Ising model on the trillium lattice, with J₁, J₂, J₄ and J₅

The infinite trillium lattice has sites (2,1,−1), (0,0,0), (−1,2,1), (1,−1,2), repeated with periods (4,0,0), (0,4,0) and (0,0,4), with metric R² = x² + y² + z². Each site has a spin σ = ±1, and H = Σ J σᵢσⱼ, counting each pair once, with couplings labelled by symmetry class.

class | R² | example | pairs per site
1 | 6 | (2,1,−1) to (0,0,0) | 3
2 | 14 | (0,0,0) to (3,2,1) | 6
4 | 22 | (0,0,0) to (−3,3,2) | 3
5 | 30 | (0,0,0) to (−5,2,1) | 6

Bound the ground-state energy per site, E₀, for (J₁, J₂, J₄, J₅) = (8, −1, −3, 1), (−6, 3, 2, 1), (−6, 5, 5, 1), (4, −3, −2, 1) and (−12, 2, 7, 5).

With spatial averages C = ⟨σᵢσⱼ⟩, the energy per site is E = 3J₁C₁ + 6J₂C₂ + 3J₄C₄ + 6J₅C₅. An inequality that holds in every state of a small cluster can be averaged over all the cluster's symmetry images. That makes it a linear constraint on these moments in any configuration, periodic or not. Below, a, b, c, … are the values on a cluster's sites, in order, and brackets give the classes of their pairs. Each step adds a constraint that the last optimum violates, and minimizes E again. The steps were picked from a wider search, with the final certificate known.

For (8, −1, −3, 1), E = 24C₁ − 6C₂ − 9C₄ + 6C₅. Term by term, E ≥ −45 at the moments (C₁, C₂, C₄, C₅) = (−1, 1, 1, −1).
On the equilateral triangle a (−2,1,−1), b (0,0,0), c (−1,2,1) [all pairs in class 1], ⟨(a+b+c)²⟩ = 3 + 6C₁ ≥ 1, as the sum is odd, so L₁ = 1 + 3C₁ ≥ 0. It was −2 at the last optimum; now linear programming gives E ≥ −29 at (−1/3, 1, 1, −1).
On the triangle a (1,−1,−2), b (4,0,0), c (−1,2,1) [ab in class 2; ac in 4; bc in 5], (b+c−a)² ≥ 1 gives L₂ = 1 − C₂ − C₄ + C₅ ≥ 0. It was −2; now E ≥ −17 at (−1/3, 1, 1, 1).
On (1,−1,−2), (0,0,0), (3,2,1) [ab in 1; bc in 2; ac in 4], (a+b−c)² ≥ 1 gives L₃ = 1 + C₁ − C₂ − C₄ ≥ 0. It was −4/3, but (−1/3, −1/3, 1, −1/3) still reaches −17.
On the tetrahedron a (0,0,0), b (1,3,2), c (4,0,0), d (2,−3,3) [ab in 2; bc, cd, da in 4], one of a ≠ b, b = c, c = d, d = a must fail. Their failure rates obey (1 + C₂)/2 + 3(1 − C₄)/2 ≥ 1, or L₄ = 2 + C₂ − 3C₄ ≥ 0. It was −4/3; now E ≥ −16 at (−1/3, 0, 2/3, −1/3).
The certificate is E + 16 = (31/4)L₁ + 6L₂ + (3/4)L₃ + (3/4)L₄, in which no term is negative. From above, a search of periodic cells suggests σ = −1 only where y − z ≡ 0, 1, 5, 6, 10, 12 mod 16 (16-site cell). Per cell 32 of 48, 48 of 96, 8 of 48 and 64 of 96 pairs are antiparallel, which matches the optimum, so E₀ = −16.
Relative to the ordering energy (a uniformly random configuration’s energy minus this one’s), 16, the gap went 181%, 81%, 6.3%, 6.3%, 0, and dropping one constraint reopens it to 97% (L₁), 25% (L₂), 6.3% (L₃) or 6.3% (L₄). For general couplings the multipliers are (4J₁ + 6J₂ + J₄ + 8J₅)/4 on L₁, 6J₅ on L₂, (−18J₂ − 3J₄ − 24J₅)/4 on L₃ and (6J₂ − 3J₄)/4 on L₄. Varying J₄ alone, the proof holds for −34 ≤ J₄ ≤ −2. Below −34 the structure is beaten by σ = +1 everywhere, with moments (1, 1, 1, 1). Above −2 it is beaten by σ = +1 only where z ≡ 0 mod 3 (12-site cell), with moments (−1/3, 1/9, 5/9, −1/3).

For (−6, 3, 2, 1), E = −18C₁ + 18C₂ + 6C₄ + 6C₅. With L₁ to L₄, E ≥ −48 at (1, −1, −1, −1).
On (2,1,−1), (0,0,0), (−1,2,1) [ab, bc in 1; ac in 2], (a−b+c)² ≥ 1 gives L₅ = 1 − 2C₁ + C₂ ≥ 0. It was −2; now E ≥ −30 at (0, −1, −1, −1).
On (4,0,0), (−1,−2,1), (1,3,2) [ac in 4; ab, bc in 5], (a+b+c)² ≥ 1 gives L₆ = 1 + C₄ + 2C₅ ≥ 0. It was −2; now E ≥ −24 at (0, −1, −1, 0).
On (1,3,−2), (0,0,0), (3,2,1) [all pairs in class 2], (a+b+c)² ≥ 1 gives L₇ = 1 + 3C₂ ≥ 0. It was −2; now E ≥ −18 at (1/3, −1/3, −1, 0).
On (2,1,−1), (0,0,0), (−1,−2,1) [ab, bc in 1; ac in 4], (a−b+c)² ≥ 1 gives L₈ = 1 − 2C₁ + C₄ ≥ 0. It was −2/3; now E ≥ −16 at (1/3, −1/3, −1/3, −1/3).
On a (1,−1,−2), b (0,0,0), c (4,0,0), d (−1,2,1), e (1,−1,2) [ab, bd, be in 1; ac, ce, de in 2; ae, bc in a further class 3, with R² = 16; ad in 4; cd in 5], ⟨(a−b+c+d+e)²⟩ = 5 − 6C₁ + 6C₂ + 2C₄ + 2C₅ ≥ 1, so L₉ = 2 − 3C₁ + 3C₂ + C₄ + C₅ ≥ 0. It was −2/3; now E ≥ −12 at (1/2, 0, 0, −1/2).
The certificate is E + 12 = 6L₉. Take σ = −1 only where y + z ≡ 0, 3, 5 mod 8 (8-site cell). Per cell 8 of 24, 32 of 48, 8 of 24 and 32 of 48 pairs are antiparallel, and the moments are (1/3, −1/3, 1/3, −1/3), so E₀ = −12.
Relative to the ordering energy, 12, the gap went 300%, 150%, 100%, 50%, 33%, 0, and dropping one constraint reopens it to 33% (L₉). The simpler choice of σ = −1 only where z ≡ 0 mod 2 (4-site cell) has moments (−1/3, −1/3, −1/3, −1/3), so the certificate's nonzero term is L₉ = 4/3, and it lies 6·(4/3) = 8 above the lower bound.

For (−6, 5, 5, 1), E = −18C₁ + 30C₂ + 15C₄ + 6C₅. With L₁ to L₉, E ≥ −25 at (0, −1/3, −1, 0).
On the sites of L₂, (a+b+c)² ≥ 1 gives L₁₀ = 1 + C₂ + C₄ + C₅ ≥ 0. It was −1/3; now E ≥ −23 at (1/9, −1/3, −7/9, 1/9).
The certificate is E + 23 = 8L₇ + 9L₈ + 6L₁₀. Take σ = −1 only where z ≡ 0, 1, 2 mod 6 (12-site cell). Per cell 16 of 36, 48 of 72, 32 of 36 and 32 of 72 pairs are antiparallel, which matches the optimum, so E₀ = −23.
Relative to the ordering energy, 23, the gap went 8.7%, 0, and dropping one constraint reopens it to 43% (L₇), 8.7% (L₈) or 8.7% (L₁₀). For general couplings the multipliers are (2J₁ + 6J₂ + 4J₄ − 14J₅)/3 on L₇, 3J₄ − 6J₅ on L₈, 4J₅ − J₁ − 2J₄ on L₉ and J₁ + 2J₄ + 2J₅ on L₁₀. Varying J₂ alone, the proof holds for J₂ ≥ 1.

For (4, −3, −2, 1), E = 12C₁ − 18C₂ − 6C₄ + 6C₅. With L₁ to L₁₀, E ≥ −22 at (−1/3, 1, −1/3, −1/3).
On (0,0,0), (3,2,1), (1,3,2) [bc in 1; ab, ac in 2], (b+c−a)² ≥ 1 gives L₁₁ = 1 + C₁ − 2C₂ ≥ 0. It was −4/3; now E ≥ −14 at (−1/3, 1/3, 1/3, −1/3).
On a (2,1,−1), b (0,0,0), c (4,0,0), d (1,3,2), e (2,1,3) [ab, ac, de in 1; ad, bd, be, ce in 2; ae, bc in 3; cd in 4], ⟨(a+b+c−d−e)²⟩ = 5 + 6C₁ − 8C₂ − 2C₄ ≥ 1, so L₁₂ = 2 + 3C₁ − 4C₂ − C₄ ≥ 0. It was −2/3; now E ≥ −62/5 at (−1/3, 1/5, 1/5, −3/5).
On a (0,0,0), b (4,0,0), c (3,2,1), d (1,−1,2), e (1,3,2) [ad, bc, ce in 1; ac, ae, bd, cd in 2; ab, de in 3; be in 4], ⟨(b+c+e−a−d)²⟩ = 5 + 6C₁ − 8C₂ + 2C₄ − 4C₃ ≥ 1, so 2 + 3C₁ − 4C₂ + C₄ − 2C₃ ≥ 0. On a (3,2,−3), b (2,5,−1), c (0,0,0), d (4,0,0), e (1,3,2) [ab, ad, be, ce in 2; cd in 3; ac, de in 4; ae, bc, bd in 5], ⟨(b+c+d−a−e)²⟩ = 5 − 8C₂ − 4C₄ + 6C₅ + 2C₃ ≥ 1, so 2 − 4C₂ − 2C₄ + 3C₅ + C₃ ≥ 0. Adding these two with weights 1 and 2 cancels C₃ and leaves 6 + 3C₁ − 12C₂ − 3C₄ + 6C₅ ≥ 0, or L₁₃ = 2 + C₁ − 4C₂ − C₄ + 2C₅ ≥ 0. It was −8/15; now E ≥ −34/3 at (−1/3, 1/9, 5/9, −1/3).
The certificate is E + 34/3 = (4/3)L₁ + 2L₂ + 2L₁₂ + 2L₁₃. Take σ = +1 only where z ≡ 0 mod 3 (12-site cell). Per cell 24 of 36, 32 of 72, 8 of 36 and 48 of 72 pairs are antiparallel, which matches the optimum, so E₀ = −34/3.
Relative to the ordering energy, 34/3, the gap went 94%, 24%, 9.4%, 0, and dropping one constraint reopens it to 13% (L₁), 5.9% (L₁₂) or 9.4% (L₁₃). Dropping just L₂ costs nothing. As C₂ = 1/9 + (2/9)L₁ + (1/3)L₂ − (1/6)L₁₂ − (1/6)L₁₃, any configuration within ε of E₀ has 1/9 − (1/12)ε ≤ C₂ ≤ 1/9 + (1/6)ε.

For (−12, 2, 7, 5), E = −36C₁ + 12C₂ + 21C₄ + 30C₅. With L₁ to L₁₃, E ≥ −33 at (3/5, 1/5, 1/5, −3/5).
On (−2,1,−1), (0,0,0), (3,2,1) [ab in 1; bc in 2; ac in 5], (a−b+c)² ≥ 1 gives L₁₄ = 1 − C₁ − C₂ + C₅ ≥ 0. It was −2/5, but (1/2, 0, 0, −1/2) still reaches −33.
On a (1,−1,−2), b (0,0,0), c (4,0,0), d (−1,−2,1), e (−1,2,1) [ab, bd, be in 1; ac, ad in 2; bc, de in 3; ae in 4; cd, ce in 5], ⟨(a−b+c+d+e)²⟩ = 5 − 6C₁ + 4C₂ + 2C₄ + 4C₅ ≥ 1, so L₁₅ = 2 − 3C₁ + 2C₂ + C₄ + 2C₅ ≥ 0. It was −1/2; now E ≥ −207/7 at (3/7, 1/7, −1/7, −3/7).
On a cluster of 14 sites, optimized weights (not listed), checked on all 2¹⁴ states, give L₁₆ = 87 − 116C₁ + 11C₂ + 73C₄ + 73C₅ ≥ 0. It was −20/7; now E ≥ −1367/47 at (59/141, 6/47, −13/141, −64/141).
On a (0,0,−4), b (−1,−2,−3), c (−3,−1,−2), d (1,−1,−2), e (−2,−3,−1), f (−2,1,−1), g (2,1,−1), k (0,−4,0), l (−4,0,0), m (0,0,0), o (4,0,0), p (0,4,0), r (−1,−2,1), s (−1,2,1), t (3,2,1), u (1,−1,2), v (1,3,2), w (2,1,3), β (0,0,4), add these lines, whose means follow the arrows:
  −2(ad + fl + go + kr + ps + uβ) − 5(dm + fm + gm + mr + ms + mu) → −42C₁
  −(bm + cm + em + mt + mv + mw) → −6C₂
  ae + bg + bl + ck + cs + dt + eu + fv + ov + pw + rw + tβ → 12C₄
  4(as + dp + fβ + gk + lu + or) + 3(ar + dl + fk + gβ + os + pu) + bu + cg + dw + es + ft + rv → 48C₅
  4(du + fg + rs) − 2(am + km + lm + mo + mp + mβ) → 0, in class 3
  2(ao + kβ + lp) − 2(ap + ko + lβ) → 0, in a further class 6′, with R² = 32
Over 2¹⁹ states the least sum is −36, so L₁₇ = 6 − 7C₁ − C₂ + 2C₄ + 8C₅ ≥ 0. It was −41/47; now E ≥ −19679/679 at (725/2037, 23/679, −535/2037, −751/2037).
The certificate is E + 19679/679 = (2155/679)L₆ + (3476/679)L₁₅ + (116/679)L₁₆ + (80/679)L₁₇. Take σ = −1 only at (−4,−4,−4), (0,−4,−4), (4,−4,−4), (−4,4,−4), (0,4,−4), (−1,2,−3), (−1,6,−3), (7,6,−3), (1,−1,−2), (−3,3,−2), (1,3,−2), (−3,7,−2), (1,7,−2), (−2,−3,−1), (2,−3,−1), (−2,1,−1), (2,1,−1), (−2,5,−1), (0,−4,0), (0,0,0), (4,0,0), (−1,−2,1), (3,−2,1), (−1,2,1), (3,2,1), (7,2,1), (−3,−1,2), (1,−1,2), (5,−1,2), (−3,3,2), (5,3,2), (−2,1,3), (6,1,3), (6,5,3), (4,−4,4), (−4,0,4), (4,0,4), (−4,4,4), (4,4,4), (3,−2,5), (7,−2,5), (7,2,5), (3,6,5), (7,6,5), (5,−1,6), (1,7,6), (5,7,6), (2,−3,7), (6,−3,7), (−2,5,7), (2,5,7), (6,5,7), with periods (12,0,0), (0,12,0), (0,0,12) (108-site cell). Per cell 104 of 324, 288 of 648, 184 of 324 and 432 of 648 pairs are antiparallel, and the moments are (29/81, 1/9, −11/81, −1/3), so −19679/679 ≤ E₀ ≤ −659/27. The gap, (2155/679)·(16/81) + (3476/679)·(28/81) + (116/679)·(112/9) + (80/679)·(4/9) = 83872/18333, comes from L₆ = 16/81, L₁₅ = 28/81, L₁₆ = 112/9 and L₁₇ = 4/9. The search did not close it.
Relative to the ordering energy, 659/27, the gap went 35%, 35%, 21%, 19%, 19%, and dropping one constraint widens it to 25% (L₆) or 25% (L₁₅). Dropping another loses only 0.73% (L₁₆) or 0.42% (L₁₇) of that energy. The simpler choice of σ = −1 only where 2y − z ≡ 0, 3, 4, 15 mod 16 (16-site cell) has moments (1/3, 0, −1/3, −1/6), so the certificate's nonzero terms are L₆ = 1/3, L₁₅ = 1/3, L₁₆ = 71/6 and L₁₇ = 5/3, and it lies (2155/679)·(1/3) + (3476/679)·(1/3) + (116/679)·(71/6) + (80/679)·(5/3) = 3383/679 above the lower bound.

The searches whose results were kept took 5 s.